A parabolic quantum dot with Dresselhaus coupling in a magnetic field

An electron in the continuum plane has H = ½π² + 1.125r² + 0.75(σ_xπ_x − σ_yπ_y) − 0.25σ_z, with π = p + 2(−y, x) for a field B = 4, Pauli matrices σ and ħ = m = e = 1. Enclose E, the lowest level with J = L_z − σ_z/2 = 3/2.

Bounds, including intermediate ones, are rounded outwards (lower ones down, upper ones up). Relative gaps and percentages come from the printed numbers.

The Fock–Darwin frequencies are Ω = √(2.25 + 4) = 2.5 and Ω ± B/2 = 4.5 and 0.5. With n₊ and n₋ circular quanta, L_z = n₊ − n₋ and the energy is 2.5 + 4.5n₊ + ½n₋ − 0.25σ_z. The coupling raises n₊ while turning ↓ to ↑, with the squared element (0.75·4.5)²(n₊ + 1)/2.5 = 4.55625(n₊ + 1), and raises n₋ while turning ↑ to ↓, with 0.05625(n₋ + 1). The sector is a chain with energies aᵢ and bonds bᵢ from i to i + 1:
i | n₊, n₋, spin | aᵢ | bᵢ²
0 | 1, 0, ↓ | 7.25 | 9.1125
1 | 2, 0, ↑ | 11.25 | 0.05625
2 | 2, 1, ↓ | 12.25 | 13.66875
3 | 3, 1, ↑ | 16.25 | 0.1125
4 | 3, 2, ↓ | 17.25 | 18.225
5 | 4, 2, ↑ | 21.25 | 0.16875
6 | 4, 3, ↓ | 22.25 | 729/32

Read as a gauge field, the coupling costs 0.5625, and the diamagnetic inequality gives H ≥ 1.5 − 0.5625 − 0.25 = 0.6875. Completing a square on each mode instead leaves 2.5 + 0.25 − 1.0125 for ↓ and 2.5 − 0.25 − 0.1125 for ↑, so H ≥ 1.7375.

Cutting the chain gives upper bounds. For lower bounds, Cauchy–Schwarz trades each bond b of the tail for shifts −w and −b²/w of its two sites. If the tail then stays above ε, there are at most as many levels below ε as negative pivots dᵢ = aᵢ − ε − bᵢ²/dᵢ₊₁.

Keep 3 sites, with w alternating between 1.3 and 0.012 from b₂ on. Site 3 becomes 16.25 − 0.012 − 13.66875/1.3 ≥ 5.72357, and site 4 becomes 17.25 − 1.3 − 0.1125/0.012 ≥ 6.57500. Every two sites these rise by 1.5 and 0.31. At ε = 5.62651:
  d₂ = 6.62349 − 1.3 ≈ 5.3235
  d₁ = 5.62349 − 0.05625/5.3235 ≈ 5.6129236
  d₀ = 1.62349 − 9.1125/5.6129236 ≈ 0.0000045
With no negative pivots, E ≥ 5.62651. The plain cut at ε = 5.62698 has
  d₂ = 6.62302
  d₁ = 5.62302 − 0.05625/6.623 ≈ 5.614527
  d₀ = 1.62302 − 9.1125/5.614527 ≈ −0.0000019
With one negative pivot, E ≤ 5.62698.

Keep 5 sites, with w alternating between 1.2 and 0.012 from b₄ on. Site 5 becomes 21.25 − 0.012 − 18.225/1.2 ≥ 6.050500000, and site 6 becomes 22.25 − 1.2 − 0.16875/0.012 ≥ 6.987500000. Every two sites these rise by 1.2 and 0.31. At ε = 5.626518850:
  d₄ = 11.62348115 − 1.2 ≈ 10.42348
  d₃ = 10.62348115 − 0.1125/10.42348 ≈ 10.61268821
  d₂ = 6.62348115 − 13.66875/10.61268821 ≈ 5.335518126
  d₁ = 5.62348115 − 0.05625/5.335518126 ≈ 5.61293859374
  d₀ = 1.62348115 − 9.1125/5.61293859374 ≈ 0.00000000054
With no negative pivots, E ≥ 5.626518850. The plain cut at ε = 5.626518911 has
  d₄ = 11.623481089
  d₃ = 10.623481089 − 0.1125/11.6235 ≈ 10.6138024
  d₂ = 6.623481089 − 13.66875/10.6138024 ≈ 5.33565327
  d₁ = 5.623481089 − 0.05625/5.33565327 ≈ 5.61293879977
  d₀ = 1.623481089 − 9.1125/5.61293879977 ≈ −0.00000000087
With one negative pivot, E ≤ 5.626518911.

In exact arithmetic, with gaps relative to the oscillator energy 2.5:
sites | first w | lower | upper | relative gap | seconds
1 | 1.7 | 5.5 | 7.3 | 0.72 | 0.03
2 | 0.012 | 5.6261 | 5.6289 | 0.0011 | 0.03
3 | 1.3 | 5.62651 | 5.62698 | 1.9e-4 | 0.04
4 | 0.012 | 5.62651878 | 5.62651944 | 2.6e-7 | 0.04
5 | 1.2 | 5.626518850 | 5.626518911 | 2.4e-8 | 0.04

The eigenstate's weights on sites 0 to 4 are about 0.7753, 0.2242, 4.4e-4, 5.4e-5 and 5.5e-8 (uncertified). They give ⟨σ_z⟩ ≈ −0.551. Second-order perturbation theory from site 0 gives 7.25 − 9.1125/4 ≈ 4.972, which is below the best lower bound by 26% of 2.5.

The lowest level at six values of J:
J | without the coupling | lower | upper
3/2 | 7.25 | 5.62651 | 5.62652
1/2 | 2.75 | 1.82311 | 1.82312
−1/2 | 2.25 | 2.06449 | 2.06450
−3/2 | 2.75 | 2.47386 | 2.47387
−5/2 | 3.25 | 2.90376 | 2.90377
−7/2 | 3.75 | 3.34439 | 3.34440
Of these, J = 1/2 is the lowest. Any other J has n₊ ≥ 2 or n₋ ≥ 4, so its quanta carry at least 2. Completing squares with a share 0.7 of that energy absorbs the coupling, and leaves at least 2.5 + 0.3·2 + min(0.25 − 1.0125/0.7, −0.25 − 0.1125/0.7) ≥ 1.903, so J = 1/2 is the ground state.